The band edge of a layered potential

(a) A particle on the line has H = −d²/dx² + V (ħ²/2m = 1). V is periodic, and each period has layers of widths w = (1/2, 1/2, 1/2) and heights h = (0, 2, 8). Enclose the bottom E₀ of the spectrum.
(b) As in (a), with h = (0, 16, 8).

Bounds are rounded outwards (lower ones down, upper ones up), the free gap is rounded down, and the rank-one test's sum is rounded up. Percentages come from the rounded numbers as printed.

(a) The bottom belongs to a periodic function, and H ≥ V + W′ − W² for any W. The mean of V is μ = (1 + 4)/(3/2) = 10/3, an upper bound. With W′ = μ − V, W passes the interfaces at 0, 5/3, 7/3, 0 plus a constant, so centring it gives E₀ ≥ 10/3 − (7/6)² = 71/36 > 1.9722.

On one period −d²/dx² ≥ Δ(1 − |1⟩⟨1|), with Δ ≤ 4π²/(Σw)², the free gap, and |1⟩ the normalized constant. By Cauchy–Schwarz, H ≥ E if E < Δ and Σw/(h + Δ − E) ≤ Σw/Δ. Here 16π²/9 > 17 = Δ, and E = 27/10 passes the rank-one test: 5/143 + 5/163 + 5/223 ≤ 0.08807 ≤ 3/34. So E₀ ≥ 27/10 = 2.7.

For an upper bound let g be periodic with mean zero and g″ = V − μ, so that ∫Vg = −∫g′². At depth t in each layer, the first-order correction is
  g = −1/18 + 4t/3 − 5t²/3: ∫g′² = 13/54, ∫g² = 11/864
  g = 7/36 − t/3 − 2t²/3: ∫g′² = 13/54, ∫g² = 1/160
  g = −5/36 − t + 7t²/3: ∫g′² = 13/54, ∫g² = 29/1440
In all ∫g′² = 13/18, ∫g² = 169/4320 and ∫(V − μ)g² = 7/162. So 1 + g gives E₀ ≤ 10/3 + (−13/18 + 7/162)/(3/2 + 169/4320) = 19230/6649 < 2.8922.

So 2.7000 ≤ E₀ ≤ 2.8922, a gap of 43% of the depth below V's mean (0.446). Numerically (uncertified) E₀ ≈ 2.88747. On the same scale the lower bounds 1.9722 and 2.7000 miss it by 205% and 42%, and the upper bounds 3.3334 and 2.8922 by 100% and 1.1%.

(b) The mean of V is μ = (8 + 4)/(3/2) = 8, an upper bound. With W′ = μ − V, W passes the interfaces at 0, 4, 0, 0 plus a constant, so centring it gives E₀ ≥ 8 − 2² = 4.

Here 16π²/9 > 17 = Δ, and E = 11/2 passes the rank-one test: 1/23 + 1/55 + 1/39 ≤ 0.08731 ≤ 3/34. So E₀ ≥ 11/2 = 5.5.

At depth t in each layer, the first-order correction is
  g = 1/3 + 4t/3 − 4t²: ∫g′² = 8/9, ∫g² = 17/270
  g = 4t² − 8t/3: ∫g′² = 8/9, ∫g² = 17/270
  g = 4t/3 − 1/3: ∫g′² = 8/9, ∫g² = 1/54
In all ∫g′² = 8/3, ∫g² = 13/90 and ∫(V − μ)g² = 0. So 1 + g gives E₀ ≤ 8 + (−8/3)/(3/2 + 13/90) = 236/37 < 6.38.

So 5.50 ≤ E₀ ≤ 6.38, a gap of 53% of the depth below V's mean (1.67). Numerically (uncertified) E₀ ≈ 6.328. On the same scale the lower bounds 4.00 and 5.50 miss it by 139% and 50%, and the upper bounds 8.00 and 6.38 by 100% and 3.1%.